Stretching zero-point energy of dichlorofluoro(methyl)silane

Consider the 7 bonds of dichlorofluoro(methyl)silane (SMILES C[Si](F)(Cl)Cl), leaving out all other motion: 1 and 2 are Si–Cl (2.060 Å, a = 1.51 Å⁻¹); 3 is C–Si (1.851 Å, a = 1.54 Å⁻¹); 4 is Si–F (1.618 Å, a = 1.78 Å⁻¹); 5 is C–H (1.101 Å, a = 1.92 Å⁻¹); 6 and 7 are C–H (1.101 Å, a = 1.92 Å⁻¹). With Δrᵢ a bond's extension and aᵢ its Morse parameter, let xᵢ = aᵢΔrᵢ ∈ ℝ, pᵢ = −i∂/∂xᵢ and yᵢ = 1 − exp(−xᵢ). Wilson's kinetic matrix and B3LYP/def2-SVP force constants, rounded and without couplings under 0.4%, give symmetric matrices g and f. In cm⁻¹, H = p·gp + y·fy, with

p·gp = 2.47(p₁² + p₂²) + 4.76p₃² + 4.72p₄² + 66.8(p₅² + p₆² + p₇²) − 0.91p₁p₂ − (p₁p₃ + p₂p₃) − 0.95(p₁p₄ + p₂p₄) − 1.1p₃p₄ − 2.9(p₃p₅ + p₃p₆ + p₃p₇) − 3.3(p₅p₆ + p₅p₇ + p₆p₇),
y·fy = 33400(y₁² + y₂²) + 33600y₃² + 44000y₄² + 36600y₅² + 36400(y₆² + y₇²) + 3100y₁y₂ + 1500(y₁y₃ + y₂y₃) + 2600(y₁y₄ + y₂y₄) + 1400y₃y₄ + 350(y₃y₆ + y₃y₇).

Bound its lowest eigenvalue E. All claims are about this model, not about experiment.

Bounds, including any figure marked "at least", are rounded outwards (lower ones down, upper ones up); within lower bounds, ε and d·η/2 are rounded up, and the bonds' energies down. The percentages below come from the printed numbers.

Uncoupled, each bond would be a Morse oscillator with energy √(gᵢᵢfᵢᵢ) − gᵢᵢ/4, in all 2·286.607 + 398.730 + 454.539 + 1546.911 + 2·1542.633 = 6058.660. Since |2gᵢⱼpᵢpⱼ| ≤ ε(gᵢᵢpᵢ² + gⱼⱼpⱼ²) for ε = |gᵢⱼ|/√(gᵢᵢgⱼⱼ), and likewise for f, paying for the cross terms leaves the shares (0.529, 0.529, 0.345, 0.603, 0.868, 0.868, 0.868) of the gᵢᵢ and (0.896, 0.896, 0.923, 0.913, 1, 0.994, 0.994) of the fᵢᵢ. So E ≥ 2·197.41 + 225.26 + 337.42 + 1442.26 + 2·1433.91 = 5267.58, and with one quantum in bond 1 the next level is at least 5660.46.

Completing a square with any vector field F(x) gives p·gp ≥ div F − F·g⁻¹F. Take F = N(y − η) for a matrix N with diagonal d, so that div F = Σdᵢ(1 − yᵢ), and put η = f⁻¹d/2. What remains is a quadratic form, and

E ≥ tr N − d·η/2 whenever f − Nᵀg⁻¹N ⪰ 0.

For N = diag(207.2, 207.2, 232.8, 372.6, 1479.9, 1477.2, 1477.2) that matrix has the pivots 14000, 13300, 19800, 8630, 3050, 2260, 0.266, and E ≥ 5454.1 − 46.59. The choice N = √(gf) makes the matrix vanish. Its trace is half the sum of the harmonic frequencies 487.9, 610.4, 792.2, 923.9, 3044.9, 3156.9, 3162.9, which before their rounding is at least 6089.570. It has d = (281.46, 281.46, 393.46, 452.37, 1563.14, 1558.83, 1558.83) and η = (0.00373, 0.00373, 0.00537, 0.00483, 0.0214, 0.0214, 0.0214), whose unrounded values give d·η/2 ≤ 53.228.

From above, take the product of exp(−bᵢ(1 − mᵢ)xᵢ + bᵢyᵢ), with b = (116.3, 116.3, 84.02, 96.55, 23.41, 23.34, 23.34) and means ⟨y⟩ = m = (0.00381, 0.00381, 0.00546, 0.00487, 0.0214, 0.0214, 0.0214). Its energy is 3002.70 (kinetic) + 3002.87 (variances) + 53.44 (m·fm). Ritz's method multiplies it by polynomials in y. Each distance below is to the best opposite bound, 6036.342 or 6036.392, relative to the anharmonic correction 53.228.

method | bound | distance | time
N diagonal | ≥ 5407.51 | 1180% | 30 ms
N on bonds that meet (31 entries) | ≥ 6035.39 | 1.9% | 40 ms
N full (49 entries) | ≥ 6036.342 | 0.094% | 30 ms
degree 0 (1 function) | ≤ 6059.1 | 43% | 40 ms
degree 2 (36 functions) | ≤ 6037.31 | 1.8% | 50 ms
degree 4 (330 functions) | ≤ 6036.430 | 0.17% | 70 ms
degree 6 (1716 functions) | ≤ 6036.393 | 0.096% | 200 ms
degree 8 (6435 functions) | ≤ 6036.392 | 0.094% | 500 ms

Temple's inequality cannot start, since 5660.46 is 376 below the trial energy. So 6036.342 ≤ E ≤ 6036.392 for dichlorofluoro(methyl)silane, and the uncoupled value is too high by at least 22.

Forcing some entries of N to zero, and maximizing its trace again, shows what the 5 kinds of pair with the largest |NᵢⱼNⱼᵢ| are worth; the loss is the fall in the lower bound. Couplings are relative to the geometric mean of the diagonal, and the correlation of the y's is the Ritz state's.

pairs | bonds | in g | in f | correlation | loss
(3,5) | C–Si, C–H | −0.081 | 0 | −0.034 | 59
(1,3) (2,3) | Si–Cl, C–Si | −0.146 | 0.022 | −0.089 | 68
(1,2) | Si–Cl, Si–Cl | −0.184 | 0.046 | −0.123 | 45
(3,4) | C–Si, Si–F | −0.116 | 0.018 | −0.069 | 44
(3,6) (3,7) | C–Si, C–H | −0.081 | 0.005 | −0.036 | 81

For other masses, recalculate the full N, and the Ritz value at degree 8 with b and m adapted to the new g. A deuteron on bond 5 makes g₅₅ = 35.99 and 5626.977 ≤ E ≤ 5627.030. A deuteron on bond 6 makes g₆₆ = 35.99 and 5628.070 ≤ E ≤ 5628.123. In this model deuterium therefore prefers bond 5 (C–H), by at least 1.0 cm⁻¹.

Gaps and ratios use the printed bounds unless stated. Intermediate decimals and uncertified values are each rounded from full precision. The final lower bound is that of the full N, kept to eight decimals.